Weighted Anderson clusters for the spin-1 Heisenberg J₁–J₂–J₃ chain

Each site n ∈ ℤ has a spin Sₙ of length 1 (ħ = 1), and

H = Σₙ [Sₙ·Sₙ₊₁ + 0.5 Sₙ·Sₙ₊₂ + Sₙ·Sₙ₊₃].

Bound the ground-state energy per site, e, by sharing each coupling among its copies in a finite cluster, equally and then optimally.

Gaps come from the printed, rounded bounds.

If the translates of K add up to H, then e is at least K's lowest level. All bounds are verified and rounded outwards. On S₁…S₄, equal shares give

K = (1/3) (S₁·S₂ + S₂·S₃ + S₃·S₄) + (1/4) (S₁·S₃ + S₂·S₄) + S₁·S₄.

For total spin 0, with S₁ + S₂ of length 0, 1 or 2, the matrix is [[−4/3, 5√3/9, 0], [5√3/9, −19/12, 5√15/36], [0, 5√15/36, −25/12]]. The sectors of K begin at −2.7134 for total spin 0 (3 multiplets), −2.370 for 1 (6), −1.681 for 2 (6), −0.089 for 3 (3) and 2.5 for 4 (1). The lowest is a root of 36λ³ + 180λ² + 251λ + 75. So e ≥ −2.714.

The lowest multiplet has ⟨S₁·S₂⟩ = −0.56, ⟨S₂·S₃⟩ = −1.94 and ⟨S₃·S₄⟩ = −0.56. To first order, moving part of a positive coupling to a copy with a higher mean raises the level. Optimizing and rounding gives

K = 0.5 S₁·S₂ + 0.5 S₃·S₄ + 0.25 S₁·S₃ + 0.25 S₂·S₄ + S₁·S₄.

For total spin 0, with S₁ + S₂ of length 0, 1 or 2, the matrix is [[−2, √3/3, 0], [√3/3, −7/4, √15/12], [0, √15/12, −5/4]]. The sectors of K begin at −2.5 for total spin 0, −2.477 for 1, −2.060 for 2, −0.281 for 3 and 2.5 for 4. So e ≥ −2.5.

Matrix-product states of bond dimension χ give e ≤ −1.694 (χ = 2), −1.807 (χ = 4), −1.876 (χ = 8), −1.888 (χ = 16), −1.895 (χ = 32) and −1.896 (χ = 48). The table has each cluster's lower bound with equal shares, that level's total spin, and the bound with optimized shares. A gap is the distance to −1.896 as a fraction of |e| ≈ 1.896.

cluster | states | equal shares | total spin | gap | optimized | gap | time
S₁…S₄ | 81 | −2.714 | 0 | 43% | −2.5 | 32% | 0.02 s
S₁…S₅ | 243 | −2.275 | 1 | 20% | −2.274 | 20% | 0.06 s
S₁…S₆ | 729 | −2.323 | 0 | 23% | −2.274 | 20% | 0.2 s
S₁…S₇ | 2187 | −2.120 | 1 | 12% | −2.00001 | 5.5% | 3 s
S₁…S₈ | 6561 | −2.125 | 0 | 12% | −2.00001 | 5.5% | 4 s
S₁…S₉ | 19683 | −2.043 | 1 | 7.8% | −1.982 | 4.5% | 11 s

So −1.982 ≤ e ≤ −1.896. The lower bound comes from the row S₁…S₉, by a separate certificate that is not printed. Optimized, S₁…S₇ already beats the −2.043 of nine spins with equal shares. On S₁…S₇ optimizing gains 0.11999. With the rest kept equal, reweighting Sₙ·Sₙ₊₁ and Sₙ·Sₙ₊₃ alone recovers 96% of the unrounded gain; Sₙ·Sₙ₊₂ alone, 18% (separate gains need not add up).

On S₁…S₉, the rounded shares below, listed from left to right, prove e ≥ −1.983. This cluster's −1.982 in the table above uses the shares before rounding. At the optimum, some state of the lowest level gives all copies of a term one mean. The means are uncertified.

term | copies' means at equal shares | new shares | common mean at the optimum | trial state
Sₙ·Sₙ₊₁ | −1.29, −1.23, −1.04, −1.01, −1.01, −1.04, −1.23, −1.29 | 0.02, 0.04, 0.19, 0.25, 0.25, 0.19, 0.04, 0.02 | −1.174 | −1.179
Sₙ·Sₙ₊₂ | 0.89, 0.91, 0.92, 0.79, 0.92, 0.91, 0.89 | 0.11, 0.08, 0.11, −0.1, 0.11, 0.08, 0.11 | 0.914 | 0.922
Sₙ·Sₙ₊₃ | −1.37, −1.32, −1.34, −1.34, −1.32, −1.37 | 0.21, 0.1, 0.19, 0.19, 0.1, 0.21 | −1.265 | −1.179

Periodic rings have the uncertified energies per site −2.0000 for 8 sites (below [−1.982, −1.896]), −1.5636 for 9 (above) and −1.9816 for 10 (inside).

With coupling J on Sₙ·Sₙ₊₁ and Sₙ·Sₙ₊₃, the cluster S₁…S₄ has these rounded best shares. The upper bounds use χ ≤ 16.

J | equal-share bound | shares of Sₙ·Sₙ₊₁ | Sₙ·Sₙ₊₂ | e ≥ | e ≤
0.25 | −1.108 | 0.125, 0, 0.125 | 0.25, 0.25 | −1 | −0.717
0.5 | −1.441 | 0.22, 0.06, 0.22 | 0.25, 0.25 | −1.165 | −0.827
1.5 | −4.230 | 0.75, 0, 0.75 | 0.25, 0.25 | −4 | −3.067
2 | −5.768 | 1, 0, 1 | 0.25, 0.25 | −5.5 | −4.247